Replacing the long-range repulsion in a 12-dot piece of the triangular lattice by a short-range lower bound

The dots, with one orbital each, lie on a triangular grid:

   1   2   3
 4   5   6   7   8   9
              10  11
                12

The 20 nearest-neighbour bonds are 1–2–3, 4–5–6–7–8–9, 10–11–12, 1–4, 1–5, 2–5, 2–6, 3–6, 3–7, 7–10, 8–10, 8–11, 9–11 and 10–12. The Hamiltonian is H = −t Σ hᵢⱼ + U Σ nᵢ↑nᵢ↓ + Σ Vᵢⱼnᵢnⱼ, where hᵢⱼ = Σσ (c†ᵢσ cⱼσ + h.c.) hops along a bond. Here t = 1 and U = 6, so energies are in units of t. The last sum has each pair of dots once. At r spacings apart, Vᵢⱼ is 2/r rounded to 0.01.

E₀ is the lowest energy of this finite extended Hubbard model with four electrons. How much of the repulsion can a short-range model keep, while staying below it as an operator?

Bounds are rounded outwards (lower ones down, upper ones up), and the uniform repulsion W is rounded down. Errors come from the printed numbers.

Up to one-body terms the repulsion is ½Σᵢⱼ Vᵢⱼnᵢnⱼ, with Vᵢᵢ = U. Some of its rows are:
dot 1: 6.00, 2.00, 1.00, 2.00, 2.00, 1.15, 0.76, 0.55, 0.44, 0.58, 0.46, 0.46
dot 2: 2.00, 6.00, 2.00, 1.15, 2.00, 2.00, 1.15, 0.76, 0.55, 0.76, 0.58, 0.55
dot 3: 1.00, 2.00, 6.00, 0.76, 1.15, 2.00, 2.00, 1.15, 0.76, 1.00, 0.76, 0.67
dot 4: 2.00, 1.15, 0.76, 6.00, 2.00, 1.00, 0.67, 0.50, 0.40, 0.55, 0.44, 0.46
dot 5: 2.00, 2.00, 1.15, 2.00, 6.00, 2.00, 1.00, 0.67, 0.50, 0.76, 0.55, 0.58
dot 6: 1.15, 2.00, 2.00, 1.00, 2.00, 6.00, 2.00, 1.00, 0.67, 1.15, 0.76, 0.76

Put xᵢ = nᵢ − ρᵢ, with ρ = (0.36, 0.39, 0.21, 0.3, 0.41, 0.29, 0.21, 0.4, 0.29, 0.39, 0.47, 0.28) rounded from the density of H's numerical ground state and adjusted so that Σxᵢ = 0; all eigenvalues below are on such neutral vectors. If V − W is positive semidefinite on them, dropping ½x·(V − W)x can only lower the energy. This is Onsager's argument, and it leaves the repulsion W and a one-body potential. The simpler model's ground state, tried in the full H, also gives an upper bound. A uniform on-site W can be as large as V's least eigenvalue, 3.228, whose charge pattern is (0.26, −0.41, 0.29, −0.08, −0.09, 0.37, −0.60, 0.27, −0.04, 0.25, −0.18, −0.03). With W = 3.22, the dropped term's mean in H's numerical ground state is spread over V's eigenvectors as follows.

eigenvalue v | ⟨x²⟩ along it | ½(v − 3.22)⟨x²⟩
3.228 | 0.2849 | 0.001
3.383 | 0.3226 | 0.026
3.506 | 0.3452 | 0.049
3.577 | 0.3583 | 0.064
3.699 | 0.3148 | 0.075
4.211 | 0.2749 | 0.136
4.395 | 0.2947 | 0.173
4.926 | 0.2510 | 0.214
5.505 | 0.2350 | 0.268
6.776 | 0.1686 | 0.300
10.123 | 0.0344 | 0.119

A small semidefinite program then chooses, for each of three ranges, a W that is positive semidefinite on neutral vectors and makes that mean nearly least, and V − W ⪰ 0 is checked exactly after rounding. The longest-ranged W is not shown. The table has each entry where some W isn't 0.

dot or pair | V | W on-site | W up to one bond
1 | 6.00 | 3.60 | 4.98
2 | 6.00 | 3.01 | 4.11
3 | 6.00 | 3.35 | 4.42
4 | 6.00 | 3.59 | 5.26
5 | 6.00 | 3.41 | 4.62
6 | 6.00 | 3.29 | 4.24
7 | 6.00 | 3.00 | 4.43
8 | 6.00 | 3.27 | 4.43
9 | 6.00 | 3.89 | 4.96
10 | 6.00 | 3.32 | 4.42
11 | 6.00 | 3.45 | 4.74
12 | 6.00 | 3.88 | 4.93
1–2 | 2.00 | 0 | 0.64
1–4 | 2.00 | 0 | 1.18
1–5 | 2.00 | 0 | 0.86
2–3 | 2.00 | 0 | 0.55
2–5 | 2.00 | 0 | 0.43
2–6 | 2.00 | 0 | 0.37
3–6 | 2.00 | 0 | 0.58
3–7 | 2.00 | 0 | 0.71
4–5 | 2.00 | 0 | 1.01
5–6 | 2.00 | 0 | 0.56
6–7 | 2.00 | 0 | 0.62
7–8 | 2.00 | 0 | 0.61
7–10 | 2.00 | 0 | 0.58
8–9 | 2.00 | 0 | 0.79
8–10 | 2.00 | 0 | 0.55
8–11 | 2.00 | 0 | 0.70
9–11 | 2.00 | 0 | 0.88
10–11 | 2.00 | 0 | 0.69
10–12 | 2.00 | 0 | 0.79
11–12 | 2.00 | 0 | 0.89

Each interacting model's energy is certified by Cholesky factorization in every spin sector, in about 2.2 s. The best determinant found, which breaks spin symmetry with |n↑ − n↓| up to 0.16, gives −5.221, which is 0.603 above the last row's upper bound. Errors are measured from that bound, as shares of this correlation energy.

W | largest eigenvalue of V − W | dropped term's mean in H's state | Σ⟨nᵢ↑nᵢ↓⟩ in the simpler model | E₀ ≥ | E₀ ≤ | lower bound's error
none (Hartree) | 10.12 | 6.070 | 0.34 | −12.399 | −5.039 | 1090%
uniform on-site | 6.90 | 1.425 | 0.18 | −7.340 | −5.718 | 251%
on-site | 6.67 | 1.140 | 0.17 | −7.053 | −5.714 | 204%
up to one bond | 3.29 | 0.220 | 0.15 | −6.053 | −5.816 | 38%
up to two bonds | 0.32 | 0.091 | 0.15 | −5.917 | −5.824 | 15%
all of V | 0.00 | 0.000 | 0.15 | −5.825 | −5.824 | –

Cutting V off in the fluctuations x, while keeping the one-body potential, isn't safe. Taking U alone or U and the bonds' Vᵢⱼ as W leaves least eigenvalues of −2.77 and −3.01 in V − W, and gives energies of about −3.315 and −5.574, both above E₀.